Exactly solvable pieces for the spin-1/2 Heisenberg model on a modulated triangular lattice, J = (1, 1/4, 1/4, 2/3)

Spins 1/2 sit on an infinite triangular lattice with a periodic pattern of couplings. Its 2D cell has four sites (A1 to A4), and A1(1,0) is A1 shifted by (1,0) cells. Each cell's twelve bonds form four symmetry classes:
class 1, J₁ = 1: A1–A4, A2–A3 (making dimers)
class 2, J₂ = 1/4: A1–A1(1,0), A2–A2(1,0), A3–A3(1,0), A4–A4(1,0) (making chains)
class 3, J₃ = 1/4: A1–A2, A1–A2(1,0), A3–A4(0,1), A3–A4(−1,1) (making chains)
class 4, J₄ = 2/3: A1–A4(−1,0), A2–A3(−1,0) (making dimers)
H = Σ J Sᵢ·Sⱼ counts each bond once, with ħ = 1. Bound the ground-state energy per site, e.

Decimal bounds are rounded outwards (lower ones down, upper ones up). Gaps and percentages come from the printed numbers.

Let cₖ be the mean of ⟨S·S⟩ over class k. The classes have 1/2, 1, 1 and 1/2 bonds per site, so e = (1/2)c₁ + (1/4)c₂ + (1/4)c₃ + (1/3)c₄. An operator inequality on a small piece, averaged over its symmetry copies, constrains c₁, c₂, c₃ and c₄ in any state. Minimizing e under such constraints gives a lower bound. A piece's sites are numbered as listed, and a sum of spins shares its letter with its quantum number.

Single bonds allow −3/4 ≤ c₁, c₂, c₃, c₄ ≤ 1/4, so e ≥ −1, with the optimum c = (−3/4, −3/4, −3/4, −3/4).

Stars.
(a) On the two-arm star {A1, A4, A4(−1,0)}, K = S₂+S₃ and T = S₁+K give S₁·K = (1/2)T(T+1) − (1/2)K(K+1) − 3/8, with minimum −1 at (K, T) = (1, 1/2) (next 0 at (0, 1/2), then 1/2 at (1, 3/2)). Its bonds 1–2 (class 1) and 1–3 (class 4) give c₁ + c₄ ≥ −1, which the last optimum's −3/2 violates.
(b) On the three-arm star {A1, A2, A4, A2(1,0)}, K = S₂+S₃+S₄ and T = S₁+K give S₁·K = (1/2)T(T+1) − (1/2)K(K+1) − 3/8, with minimum −5/4 at (K, T) = (3/2, 1) (next −3/4 at (1/2, 0), then 1/4 at (1/2, 1)). Its bonds 1–3 (class 1) and 1–2, 1–4 (class 3) give c₁ + 2c₃ ≥ −5/4, which the last optimum's −9/4 violates.
(c) The three-arm star {A1, A4, A1(1,0), A1(−1,0)} has the levels of (b). Its bonds 1–2 (class 1) and 1–3, 1–4 (class 2) give c₁ + 2c₂ ≥ −5/4, which the last optimum's −9/4 violates.
(d) The three-arm star {A1, A2, A4, A4(−1,0)} has the levels of (b). Its bonds 1–3 (class 1), 1–2 (class 3) and 1–4 (class 4) give c₁ + c₃ + c₄ ≥ −5/4, which the last optimum's −9/4 violates.
By (a), (b), (c) and (d), e = (1/6)(c₁ + c₄) + (1/24)(c₁ + 2c₃) + (1/8)(c₁ + 2c₂) + (1/6)(c₁ + c₃ + c₄) ≥ −1/6 − 5/96 − 5/32 − 5/24 = −7/12, now at c = (−3/4, −1/4, −1/4, −1/4).

Simplices.
(e) On the triangle {A1, A4, A4(−1,0)}, T = S₁+S₂+S₃ gives S₁·S₂ + S₁·S₃ + S₂·S₃ = (1/2)T(T+1) − 9/8, with minimum −3/4 at T = 1/2 (next 3/4 at 3/2). Its bonds 1–2 (class 1), 2–3 (class 2) and 1–3 (class 4) give c₁ + c₂ + c₄ ≥ −3/4, which the last optimum's −5/4 violates.
By c₁ ≥ −3/4, (a), (b) and (e), e = (1/24)c₁ + (1/12)(c₁ + c₄) + (1/8)(c₁ + 2c₃) + (1/4)(c₁ + c₂ + c₄) ≥ −1/32 − 1/12 − 5/32 − 3/16 = −11/24, now at c = (−3/4, 1/4, −1/4, −1/4).

Complete multipartite pieces gain nothing, as c = (−3/4, 1/4, −1/4, −1/4) still satisfies all 4 inequalities kept for these pieces, which aren't listed here.

Pieces with weighted inner bonds gain nothing, as c = (−3/4, 1/4, −1/4, −1/4) still satisfies all 134 inequalities kept for these pieces, which aren't listed here.

Trial states give upper bounds.
Put A2 and A4 down and A1 and A3 up in every cell. Then 2 of 2, 0 of 4, 4 of 4 and 2 of 2 bonds are antiparallel, so c = (−1/4, 1/4, −1/4, −1/4) and e ≤ −5/24 < −0.2083.
Or isolate the bonds {A1, A4} and {A2, A3}, repeated in every cell. Rotation-averaged ground states make all other bonds vanish. So e ≤ (−2 × 3/4)/4 = −3/8 = −0.375.

Each row keeps the pieces above it, except in the last column. Gaps run from the exact fractions above to the −3/8 of the product of pieces, relative to its magnitude.
pieces added | inequalities kept for these pieces (the strongest for each left side) | e ≥ | gap | e ≥ from these and single bonds
single bonds | 8 | −1.0000 | 167% | −1.0000
stars | 28 | −0.5834 | 56% | −0.5834
simplices | 2 | −0.4584 | 22% | −0.5209
complete multipartite pieces | 4 | −0.4584 | 22% | −0.7500
pieces with weighted inner bonds | 134 | −0.4584 | 22% | −0.4584
The last column also rests on:
  c₂ + 2c₃ ≥ −3/4, from equal weights on the triangle {A1, A2, A2(1,0)}
  c₁ + 2c₃ + c₄ ≥ −2, from equal weights on the square {A1, A3, A2, A2(1,0)} (opposite corners first)
  2c₁ + 2c₂ ≥ −2, from equal weights on the square {A1, A4(1,0), A4, A1(1,0)} (opposite corners first)
  2c₁ + 2c₂ + 2c₄ ≥ −3/2, from weights 2 (3–4) and 1 (1–3, 1–4, 2–3, 2–4) on the braced square {A1(1,0), A4(−1,0), A1, A4}
  2c₁ + c₂ + 4c₃ ≥ −9/4, from weights 2 (1–2, 1–3, 1–4) and 1 (3–4) on the tailed triangle {A1, A4, A2, A2(1,0)}
  for simplices, e = (1/6)c₁ + (5/24)(−c₂) + (1/8)(c₂ + 2c₃) + (1/3)(c₁ + c₂ + c₄) ≥ −1/8 − 5/96 − 3/32 − 1/4 = −25/48
  for complete multipartite pieces, e = (1/8)c₁ + (5/24)c₄ + (1/8)(c₁ + 2c₃ + c₄) + (1/8)(2c₁ + 2c₂) ≥ −3/32 − 5/32 − 1/4 − 1/4 = −3/4
  for pieces with weighted inner bonds, e = (1/24)c₁ + (7/48)(−c₂) + (1/6)(2c₁ + 2c₂ + 2c₄) + (1/16)(2c₁ + c₂ + 4c₃) ≥ −1/32 − 7/192 − 1/4 − 9/64 = −11/24
Of the inequalities kept in all rows together, 158 aren't printed above, as no bound in the table needs them.

So −0.4584 ≤ e ≤ −0.3750. The product of pieces, with c = (−3/4, 0, 0, 0), leaves slack 0 in c₁ ≥ −3/4, 1/4 in (a), 1/2 in (b) and 0 in (e). Multiplied by 1/24, 1/12, 1/8 and 1/4, that is 0%, 25%, 75% and 0% of the gap of 1/12. With e ≤ −3/8, single bonds and the lettered inequalities force c₂ ≥ −0.500; c₃ ≤ 0.084.

Varying J₃ alone also uses:
  c₂ + 2c₃ ≥ −3/4, as above
  2c₁ + 2c₂ + 4c₃ + 2c₄ ≥ −5/2, from weights 2 (1–2, 1–3, 1–4, 1–5) and 1 (2–3, 4–5) on the bow tie {A1, A2, A2(1,0), A4, A4(−1,0)}
The bound is then a broken line:
J₃ | optimal c | e ≥
0 to 1 | (−3/4, 1/4, −1/4, −1/4) | −19/48 − (1/4)J₃
1 to 2 | (−1/4, 1/4, −1/2, −1/4) | −7/48 − (1/2)J₃